A moment bootstrap for the spinless model with two repulsions on the body-centred cubic lattice at n = 1/2

Spinless fermions move on an infinite three-dimensional lattice. The bond vectors, in the lattice basis, are of two types:
  α: (1,0,0), (0,1,0), (0,0,1), (1,1,1), with t = 1, V = 2
  β (farther pairs): (1,1,0), (1,0,1), (0,1,1), with t = 0, V = 0.5
Each site has 14 bonds.

  H = Σ_bonds [−t T_ij + V q_i q_j],

with T_ij = c†_i c_j + h.c. and q_i = n_i − ½. There are n = 1/2 fermions per site, and e is the ground-state energy per site. Which families of operators raise the lower bound on e most?

Bounds on e are rounded outwards (lower ones down, upper ones up), and a tiny safety margin can shift even round values. Gaps and percentages come from the rounded bounds.

For any operators O_a, the matrix ⟨O_a† O_b⟩ is positive semidefinite. The expectation values (moments) of a ground state averaged over the symmetries of H, particle–hole included, obey this. So the least energy of all symmetric moments that do, and that have the given density, is a lower bound, which a sum of squares certifies. Sites are named by position, so 100 is the site at (1,0,0). The equation of motion
  [c(111), H] = −[c(000) + c(011) + c(101) + c(110) + c(112) + c(121) + c(211) + c(222)] + 2 [q(000) + q(011) + q(101) + q(110) + q(112) + q(121) + q(211) + q(222)] c(111) + 0.5 [q(001) + q(010) + q(100) + q(122) + q(212) + q(221)] c(111)
suggests which O to try.

Positive density matrices on single bonds, kept throughout, give e ≥ −6.3751. At that optimum the amplitudes g = ⟨c†_i c_j⟩ around a site have Σg² = 8 × 0.500² + 6 × 0.000² ≈ 2.000, above Pauli's limit ⟨n⟩(1 − ⟨n⟩) = 0.500 × 0.500 ≈ 0.250. Operators are taken from windows: those of radius 0 to 2, counted in bonds, around the site 000 hold 1, 15 and 65 sites. Taking as O every c_i and c†_i in the largest window gives −3.4740. With windows of radius 0, 1 and 2 this bound is −6.3751, −3.6363 and −3.4740.

Upper bounds come from trial states. Uncorrelated sites, filled at random, have energy 0. A Hartree–Fock state in a doubled cell (densities that differ by up to 0.91 on equivalent sites) gives e ≤ −1.9417. Separate rods holding 4/7 of the bonds, in matrix-product states of bond dimension 50, give e ≤ −1.3774. A gap is the distance from a lower bound to −1.9417, relative to the energy 1.9417 gained over the uncorrelated sites.

Each round now tries every remaining family and keeps the best. One-site operators fill the window of radius 2, and the others that of radius 1, which has 50 bonds. Here a pair i, j is a bond; l is two bonds from i. Adjoints are included. The 6-site ρ is the density matrix of the sites 000 001 011 101 111 112. A ground state also has ⟨[H, O]⟩ = 0, which is tried for number-conserving O of low degree whose equation needs no new moments. Trials above a size limit were skipped. Each entry is the rise of the rounded lower bound, in percent of the distance 1.5323 from −3.4740 to the upper bound, and 0 stands for anything under 0.05.
family | new moments at first | round 1 | round 2
{n_i, c†_i c_j} | 66 | 80.2 | 2.4
c_i c_j | 20 | 62.9 | 0
q_i c_j | 71 | 94.7 | kept
q_i q_j | 26 | 48.9 | 0
c_i c_l | 30 | 0 | 0
q_i c_l | 106 | 83.3 | not tried
6-site ρ | 28 | 82.5 | 0
⟨[H, O]⟩ = 0 | 0 | no equations | no equations
Most of what 6-site ρ offered in round 1 is also supplied by q_i c_j. Most of what {n_i, c†_i c_j} offered in round 1 is also supplied by q_i c_j.

In the ladder each row adds to those above it. The last columns are some uncertified means at one optimum. Sums and limits use their unrounded values.
added | moments | largest matrix | seconds for this solve alone | lower bound | gap | T_ij on α | q_i q_j on α | q_i q_j on β | Σg² | Pauli's limit
bonds only | 3 | 2 | <0.1 | −6.3751 | 228% | 1.000 | −0.250 | −0.250 | 2.000 | 0.250
c_i | 10 | 65 | <0.1 | −3.4740 | 79% | 0.275 | −0.250 | −0.250 | 0.151 | 0.250
q_i c_j | 81 | 165 | 0.3 | −2.0234 | 4.2% | 0.174 | −0.201 | 0.183 | 0.060 | 0.250
{n_i, c†_i c_j} | 135 | 166 | 0.8 | −1.9870 | 2.3% | 0.163 | −0.203 | 0.193 | 0.053 | 0.250
all the others at once | 291 | 275 | 4 | −1.9777 | 1.9% | 0.157 | −0.205 | 0.196 | 0.050 | 0.250

From the bound −1.9870 after round 2, leaving out c_i costs 0.2761; q_i c_j costs 0.2586; {n_i, c†_i c_j} costs 0.0364.

The gap 0.0360 of the best bound splits among the terms of H by the difference of their uncertified means:
term | coefficient per site | mean in the bound | in the best trial state | part of the gap
T_ij on α bonds | −4 | 0.1574 | 0.1418 | 0.062
q_i q_j on α bonds | 8 | −0.2053 | −0.2102 | −0.039
q_i q_j on β bonds | 1.5 | 0.1960 | 0.2048 | 0.013

Result: −1.9777 ≤ e ≤ −1.9417, a gap of 1.9%.